The order of the low levels of two electrons on charges 1, 1 and 1/2 (line, R = 3 bohr)

Two electrons move in the continuum around fixed point charges: X(1), X(2) and X(3) lie on a line in that order, with spacing R, where R = 3. In atomic units Ĥ = h₁ + h₂ + 1/r₁₂, with h = −∇²/2 − 1/r_X(1) − 1/r_X(2) − (1/2)/r_X(3). Energies omit the Coulomb energy among the centres, (1/2)/3 + 1/3 + (1/2)/6 ≈ 0.583. The point group is C∞v, of whose rotations about the z axis only multiples of 45° are used to sort the states. Levels are numbered 1¹Σ⁺, 2¹Σ⁺, … in each sector. How much of their order can be proved?

Bounds are rounded outwards (lower ones down, upper ones up). Gaps come from the printed numbers.

The states of h below −0.139 are counted by the eigenvalues above 1 of its Birman–Schwinger kernel. Expanding that in 1518 Sturmians, with a bound on the rest, shows that eigenvalue number 32 is at most 0.972, so there are only 31: 11×σ + 6×π + 3×δ + φ. Gaussian orbitals |i⟩ approximate those, and 4×σ + 2×π more allow for correlation. Bounds on their residuals prove h ≥ Σ eᵢ|i⟩⟨i| − 0.139(1 − P), where P projects on all 39. These are the main ones used below, with their radius about the centre of charge, their mean inverse distance from each kind of centre (which shows where they sit) and their e:

orbital | √⟨r²⟩ | ⟨1/r_X(1)⟩ | ⟨1/r_X(2)⟩ | ⟨1/r_X(3)⟩ | e
1σ | 1.94 | 0.55 | 0.83 | 0.28 | −1.0389
2σ | 2.67 | 0.82 | 0.57 | 0.26 | −0.8303
3σ | 4.01 | 0.23 | 0.40 | 0.61 | −0.5224
1π | 3.47 | 0.31 | 0.36 | 0.23 | −0.4926
4σ | 4.7 | 0.29 | 0.27 | 0.21 | −0.3858
5σ | 5.7 | 0.30 | 0.25 | 0.16 | −0.3329

Without repulsion a configuration has its bare energy, the sum of its e. A state with an electron outside P is only known to lie above −1.0389 − 0.139 = −1.1779, a ceiling on every bound from these orbitals. Bazley's projection restores part of the repulsion: by Cauchy–Schwarz, 1/r₁₂ is at least the operator that is (Q r₁₂ Q)⁻¹ on a set Q of configurations and 0 elsewhere, so that replacement lowers every level. Here Q holds all 1521 products, and the true Ĥ in the same space gives upper bounds (19 s). Each gap is relative to the level's distance below the one-electron ion at −1.039.

level | leading configuration (uncertified) | its bare energy | lower | upper | gap
1¹Σ⁺ | (1σ)² 81% | −1.0389 − 1.0389 = −2.0778 | −1.654 | −1.643 | 1.8%
1³Σ⁺ | 1σ 2σ 96% | −1.0389 − 0.8303 = −1.8692 | −1.574 | −1.569 | 0.94%
2¹Σ⁺ | 1σ 2σ 62% | −1.0389 − 0.8303 = −1.8692 | −1.397 | −1.381 | 4.7%
2³Σ⁺ | 1σ 3σ 88% | −1.0389 − 0.5224 = −1.5613 | −1.323 | −1.318 | 1.8%
3¹Σ⁺ | 1σ 3σ 29% | −1.0389 − 0.5224 = −1.5613 | −1.300 | −1.285 | 6.1%
1³Π | 1σ 1π 86% | −1.0389 − 0.4926 = −1.5315 | −1.266 | −1.262 | 1.8%
1¹Π | 1σ 1π 72% | −1.0389 − 0.4926 = −1.5315 | −1.243 | −1.237 | 3.0%
4¹Σ⁺ | 1σ 4σ 38% | −1.0389 − 0.3858 = −1.4247 | −1.240 | −1.230 | 5.2%
3³Σ⁺ | 1σ 4σ 73% | −1.0389 − 0.3858 = −1.4247 | −1.216 | −1.213 | 1.7%
5¹Σ⁺ | 1σ 5σ 21% | −1.0389 − 0.3329 = −1.3718 | −1.192 | −1.180 | 8.5%
4³Σ⁺ | 1σ 5σ 62% | −1.0389 − 0.3329 = −1.3718 | −1.185 | −1.182 | 2.1%

The same calculation puts every other level at −1.179 or above, so exactly 5·1 + 1·2 + 4·3 + 1·6 = 25 states lie lower, counting each level's spin and spatial degeneracy. The proved order is 1¹Σ⁺ < 1³Σ⁺ < 2¹Σ⁺ < 2³Σ⁺ < 3¹Σ⁺ < 1³Π < {1¹Π, 4¹Σ⁺} < 3³Σ⁺ < {5¹Σ⁺, 4³Σ⁺}, with overlapping enclosures in braces.

Separate Temple–Lehmann bounds with correlated Gaussians narrow 1¹Σ⁺ to [−1.6449706, −1.6449558], 1³Σ⁺ to [−1.5701181, −1.5701068] and 1³Π to [−1.263288, −1.263045].

Where one configuration makes up at least half of both a triplet and a singlet of the same symmetry, the best of these enclosures test Hund's rule. The means are those of the pure configuration in each spin:

configuration | levels | ⟨r₁₂⟩ | ⟨1/r₁₂⟩ | singlet − triplet | lower level
1σ 2σ | 1³Σ⁺, 2¹Σ⁺ | 3.57, 2.22 | 0.316, 0.620 | [0.1731068, 0.1891181] | triplet
1σ 1π | 1³Π, 1¹Π | 3.87, 3.46 | 0.303, 0.373 | [0.020045, 0.026288] | triplet